Glauber dynamics of the Ising ferromagnet in a field on the martini lattice

Every site of the martini lattice, a honeycomb with every second site replaced by a triangle (each triangle site has 2 triangle bonds and 1 linking bond; each lone site has 3 linking bonds) has a spin + or −. A configuration's weight has a factor 5/3 per triangle bond with equal spins, 5/2 per linking bond with equal spins and 2 per +. At rate 1 each site is redrawn given the rest. Bound the generator's least nonzero decay rate Δ, for all large periodic systems whose sides are multiples of 6 cells.

All bounds and ranges are rounded outwards (lower limits down, upper ones up). The percentage width comes from the printed bounds.

Dobrushin's bound. A one-site difference between two coupled copies heals at rate 1. It spreads to a neighbour no faster than its influence, the total variation by which it changes that neighbour's law. So Δ ≥ 1 − Σ influence. Throughout, outside neighbours are treated as independent, even if shared or adjacent, which only adds cases. A site's law, as one neighbour (the partner) changes, with one row for each value of its odds:
other neighbours | odds +:− without the partner | P(+) if the partner is +, − | influence
triangle site, triangle bond:
triangle +, linking + | 25:3 | 125/134, 5/6 | 20/201
triangle +, linking − | 4:3 | 20/29, 4/9 | 64/261
triangle −, linking + | 3:1 | 5/6, 9/14 | 4/21
triangle −, linking − | 12:25 | 4/9, 36/161 | 320/1449
triangle site, linking bond:
triangle ++ | 50:9 | 125/134, 20/29 | 945/3886
triangle +− | 2:1 | 5/6, 4/9 | 7/18
triangle −− | 18:25 | 9/14, 36/161 | 135/322
lone site, linking bond:
linking ++ | 25:2 | 125/129, 5/6 | 35/258
linking +− | 2:1 | 5/6, 4/9 | 7/18
linking −− | 8:25 | 4/9, 16/141 | 140/423
Here weighting triangle and lone sites 29:37 multiplies each term by the neighbour's weight over the site's, and 1 − max(2·64/261 + (37/29)·7/18, (87/37)·135/322) gives Δ ≥ 7/522.

Pairs. Minus the generator is a sum H of projectors hₓ = 1 − (conditional average over site x), which commute unless adjacent, so H² ≥ H + Σ{h,h′} over bonds. Also {h,h′} ≥ −c(th + h′/t) for any t > 0, with c the two sites' maximal correlation given the rest. The largest distinct values:
bond | their odds without each other | joint weights | c²
triangle | 4:3, 4:3 | [[80,36], [36,45]] | 2304²/(116·81·116·81) = 4096/68121
triangle | 4:3, 3:1 | [[20,4], [9,5]] | 64²/(24·14·29·9) = 256/5481
triangle | 4:3, 12:25 | [[80,100], [36,125]] | 6400²/(180·161·116·225) = 20480/378189
triangle | 12:25, 12:25 | [[144,180], [180,625]] | 57600²/(324·805·324·805) = 102400/2099601
linking | 2:1, 2:1 | [[20,4], [4,5]] | 84²/(24·9·24·9) = 49/324
linking | 2:1, 8:25 | [[80,100], [16,125]] | 8400²/(180·141·96·225) = 0.129
linking | 18:25, 2:1 | [[180,36], [100,125]] | 18900²/(216·225·280·161) = 15/92
linking | 18:25, 8:25 | [[144,180], [80,625]] | 75600²/(324·705·224·805) = 0.139
So c ≤ 64/261 on triangle bonds and 0.4038 on linking bonds. Then weighting triangle and lone sites 35:43 multiplies each term by the neighbour's weight over the site's, and 1 − max(2·64/261 + (43/35)·0.4038, (105/43)·0.4038) gives Δ ≥ 0.0134.

The coefficient of h may depend on the other sites, which h leaves alone. An exact check shows {h,h′} + ah + a′h′ ≥ 0 with these a, listed by the site's odds without its partner, for partner +, −:
triangle site, triangle bond: 25:3 → 0.2, 0.04; 4:3 → 0.32, 0.17; 12:25 → 0.34, 0.17; 3:1 → 0.23, 0.12
lone site, linking bond: 25:2 → 0.28, 0.05; 2:1 → 0.4, 0.24; 8:25 → 0.37, 0.28
triangle site, linking bond: 50:9 → 0.45, 0.2; 2:1 → 0.57, 0.34; 18:25 → 0.61, 0.51
Over its bonds, a site's a add up, for example, to 0.04 + 0.23 + 0.57 = 0.84 amid triangle +−, linking + (triangle); 2·0.32 + 0.2 = 0.84 amid triangle ++, linking − (triangle); 0.17 + 0.34 + 0.34 = 0.85 amid triangle +−, linking − (triangle); 2·0.12 + 0.61 = 0.85 amid triangle −−, linking + (triangle); 2·0.17 + 0.51 = 0.85 amid triangle −−, linking − (triangle); 0.05 + 2·0.4 = 0.85 amid linking ++− (lone); 2·0.24 + 0.37 = 0.85 amid linking +−− (lone). The largest possible sum is 0.85, so Δ ≥ 0.15.

Clusters. A semidefinite program shares the products in H² among the bonds and the connected sets of k sites, so that each set's Σb{h,h′} + Σah is ≥ 0 for every boundary. Then Δ ≥ 1 − Σa, summed over the sets that contain a site.
k | shapes | boundary cases | Δ ≥ (each a constant) | Δ ≥ (each a depends on the neighbours) | unknowns in the latter | seconds
2 | 2 | 19 | 0.0136 | 0.168 | 20 | 0.02
3 | 3 | 59 | 0.0711 | 0.225 | 66 | 0.09
4 | 4 | 107 | 0.133 | 0.289 | 110 | 0.8
5 | 5 | 241 | 0.169 | 0.309 | 190 | 9.7
Without the positive products of non-neighbours, k = 5 gives 0.196.

Upper bound. Δ ≤ ⟨H²⟩/⟨H⟩ for any test function. Take Σεₓuₓ, with u = 1, −1 on +, − and ε of one sign, of size 2:3 on triangle and lone sites. With dₓ = hₓuₓ, the ratio is 1 + 2Σ_bonds Re(ε*ε′)⟨dd′⟩/Σ_sites |ε|²⟨d²⟩. Each average lies between its extremes over all boundary conditions of a surrounding patch:
patch | ⟨d²⟩ triangle | ⟨d²⟩ lone | ⟨dd′⟩ triangle | ⟨dd′⟩ linking | Δ ≤
6 sites (0.01 s) | 0.342 to 0.683 | 0.238 to 0.557 | −0.141 to −0.041 | −0.199 to −0.065 | 0.749
10 sites (0.03 s) | 0.361 to 0.551 | 0.26 to 0.421 | −0.0935 to −0.0465 | −0.159 to −0.069 | 0.654
14 sites (0.04 s) | 0.367 to 0.489 | 0.263 to 0.382 | −0.0838 to −0.0473 | −0.124 to −0.073 | 0.596
20 sites (0.8 s) | 0.371 to 0.436 | 0.267 to 0.336 | −0.0642 to −0.049 | −0.102 to −0.074 | 0.535
Per cell, the last is 1 + (−24·0.049 − 36·0.074)/(12·0.436 + 9·0.336). So 0.309 ≤ Δ ≤ 0.535, a width of 42% of the upper bound.